Temple's inequality for hard-core bosons on a graph of eight sites and 15 bonds

The bonds ⟨ij⟩ are 1–2, 1–3, 1–4, 2–3, 2–4, 2–5, 3–4, 3–6, 4–7, 5–6, 5–7, 5–8, 6–7, 6–8, 7–8. N bosons, at most one to a site, have H = Σ [V nᵢnⱼ − t(bᵢ†bⱼ + bⱼ†bᵢ)]. Enclose the lowest eigenvalue E₀ for
  (a) N = 3; t = 3 on 2–5, 3–6, 4–7 and 1 elsewhere; V = 8 on 2–3, 2–4, 3–4, 5–6, 5–7, 6–7 and −2 elsewhere
  (b) N = 3; t = 1; V = −2

Bounds on energies and overlaps are rounded outwards (lower ones down, upper ones up). Percentages come from the rounded numbers as printed.

(a) No off-diagonal element is positive, so by Perron–Frobenius some ground state is nonnegative and has every symmetry. Up to the site permutations (1 8)(2 6 4 5 3 7) and (2 3)(5 6), the amplitudes (with their weights) are ψ₁ on 11100000 (6), ψ₂ on 11001000 (6), ψ₃ on 11000100 (12), ψ₄ on 11000001 (6), ψ₅ on 10001100 (6), ψ₆ on 01110000 (2), ψ₇ on 01101000 (12), ψ₈ on 01100010 (6). The weight w counts the configurations that share an amplitude. H is symmetric for the squared norm Σ wψ², and ⟨H⟩ = Σ wψ(Hψ)/Σ wψ². On the amplitudes, H acts as
  (Hψ)₁ = 2ψ₁ − 6ψ₃ − ψ₆
  (Hψ)₂ = −4ψ₂ − 4ψ₃ − ψ₄ − 2ψ₇
  (Hψ)₃ = −3ψ₁ − 2ψ₂ − 4ψ₃ − ψ₄ − 3ψ₅ − ψ₇ − ψ₈
  (Hψ)₄ = −ψ₂ − 2ψ₃ − 7ψ₄ − 2ψ₅
  (Hψ)₅ = −6ψ₃ − 2ψ₄ + 6ψ₅ − 2ψ₇ − ψ₈
  (Hψ)₆ = −3ψ₁ + 24ψ₆ − 9ψ₈
  (Hψ)₇ = −ψ₂ − ψ₃ − ψ₅ + ψ₇ − 2ψ₈
  (Hψ)₈ = −2ψ₃ − ψ₅ − 3ψ₆ − 4ψ₇ + 2ψ₈

Delete row and column 3. What is left maps (1, 2, 5, 1, 1, 1, 1) to (1, −15, −39, −7, 12, −4, −6), so none of its levels is below the smallest entry-by-entry ratio of the second vector to the first (Barta). By interlacing, the second level of these equations is at least β = −39/5. Then ⟨(H − E₀)(H − β)⟩ ≥ 0 gives E₀ ≥ ⟨H⟩ − σ²/(β − ⟨H⟩), for a state of variance σ² with ⟨H⟩ < β (Temple), while E₀ ≤ ⟨H⟩.

ψ = (2, 3, 4, 4, 2, 0, 1, 1) has Hψ = (−20, −34, −40, −43, −23, −15, −10, −12), and
  ⟨ψ|ψ⟩ = 24 + 54 + 192 + 96 + 24 + 12 + 6 = 408
  ⟨ψ|Hψ⟩ = −240 − 612 − 1920 − 1032 − 276 − 120 − 72 = −4272
  ⟨Hψ|Hψ⟩ = 2400 + 6936 + 19200 + 11094 + 3174 + 450 + 1200 + 864 = 45318
So ⟨H⟩ = −4272/408 = −178/17 ≤ −10.4705 and σ² = 45318/408 − (4272/408)² ≈ 1.4403. In terms of the three sums, Temple's bound is (β⟨ψ|Hψ⟩ − ⟨Hψ|Hψ⟩)/(β⟨ψ|ψ⟩ − ⟨ψ|Hψ⟩), so E₀ ≥ [−(39/5)·(−4272) − 45318]/[−(39/5)·408 + 4272] = −9997/908 ≥ −11.0100.

ψ = (7, 12, 14, 16, 8, 2, 4, 5) has Hψ = (−72, −128, −150, −168, −81, −18, −40, −48), and
  ⟨ψ|ψ⟩ = 294 + 864 + 2352 + 1536 + 384 + 8 + 192 + 150 = 5780
  ⟨ψ|Hψ⟩ = −3024 − 9216 − 25200 − 16128 − 3888 − 72 − 1920 − 1440 = −60888
  ⟨Hψ|Hψ⟩ = 31104 + 98304 + 270000 + 169344 + 39366 + 648 + 19200 + 13824 = 641790
So ⟨H⟩ = −60888/5780 ≤ −10.5342 and σ² = 641790/5780 − (60888/5780)² ≈ 0.0658. Then E₀ ≥ [−(39/5)·(−60888) − 641790]/[−(39/5)·5780 + 60888] ≥ −10.5584. This state's squared overlap with the ground state is at least (β − ⟨H⟩)/(β − E₀) (Eckart), and so by the lower bound at least 0.991.

Hence −10.5584 ≤ E₀ ≤ −10.5342, a gap of 0.37% of the trial energy's depth below the best unsymmetrized configuration (at −4). Numerically (uncertified) E₀ ≈ −10.5403, so the lower bound has 75% of the slack.

(b) Now
  (Hψ)₁ = −8ψ₁ − 2ψ₃ − ψ₆
  (Hψ)₂ = −4ψ₂ − 4ψ₃ − ψ₄ − 2ψ₇
  (Hψ)₃ = −ψ₁ − 2ψ₂ − 4ψ₃ − ψ₄ − ψ₅ − ψ₇ − ψ₈
  (Hψ)₄ = −ψ₂ − 2ψ₃ − 5ψ₄ − 2ψ₅
  (Hψ)₅ = −2ψ₃ − 2ψ₄ − 4ψ₅ − 2ψ₇ − ψ₈
  (Hψ)₆ = −3ψ₁ − 6ψ₆ − 3ψ₈
  (Hψ)₇ = −ψ₂ − ψ₃ − ψ₅ − 7ψ₇ − 2ψ₈
  (Hψ)₈ = −2ψ₃ − ψ₅ − ψ₆ − 4ψ₇ − 4ψ₈

Delete row and column 3. What is left maps (3, 2, 2, 3, 5, 4, 4) to (−29, −18, −18, −28, −51, −41, −40), so β = −41/4.

ψ = (3, 3, 3, 2, 3, 4, 4, 4) has Hψ = (−34, −34, −34, −25, −34, −45, −45, −45), and
  ⟨ψ|ψ⟩ = 54 + 54 + 108 + 24 + 54 + 32 + 192 + 96 = 614
  ⟨ψ|Hψ⟩ = −612 − 612 − 1224 − 300 − 612 − 360 − 2160 − 1080 = −6960
  ⟨Hψ|Hψ⟩ = 6936 + 6936 + 13872 + 3750 + 6936 + 4050 + 24300 + 12150 = 78930
So ⟨H⟩ = −6960/614 = −3480/307 ≤ −11.3355 and σ² = 78930/614 − (6960/614)² ≈ 0.0568. Then E₀ ≥ [−(41/4)·(−6960) − 78930]/[−(41/4)·614 + 6960] ≥ −11.3879.

ψ = (10, 10, 10, 8, 10, 13, 13, 13) has Hψ = (−113, −114, −114, −90, −115, −147, −147, −147), and
  ⟨ψ|ψ⟩ = 600 + 600 + 1200 + 384 + 600 + 338 + 2028 + 1014 = 6764
  ⟨ψ|Hψ⟩ = −6780 − 6840 − 13680 − 4320 − 6900 − 3822 − 22932 − 11466 = −76740
  ⟨Hψ|Hψ⟩ = 76614 + 77976 + 155952 + 48600 + 79350 + 43218 + 259308 + 129654 = 870672
So ⟨H⟩ = −76740/6764 ≤ −11.3453 and σ² = 870672/6764 − (76740/6764)² ≈ 0.0043. Then E₀ ≥ [−(41/4)·(−76740) − 870672]/[−(41/4)·6764 + 76740] ≥ −11.3494. This state's squared overlap with the ground state is at least 0.996.

Hence −11.3494 ≤ E₀ ≤ −11.3453, a gap of 0.077% of the trial energy's depth below the best unsymmetrized configuration (at −6). Numerically E₀ ≈ −11.34596, so the lower bound has 84% of the slack.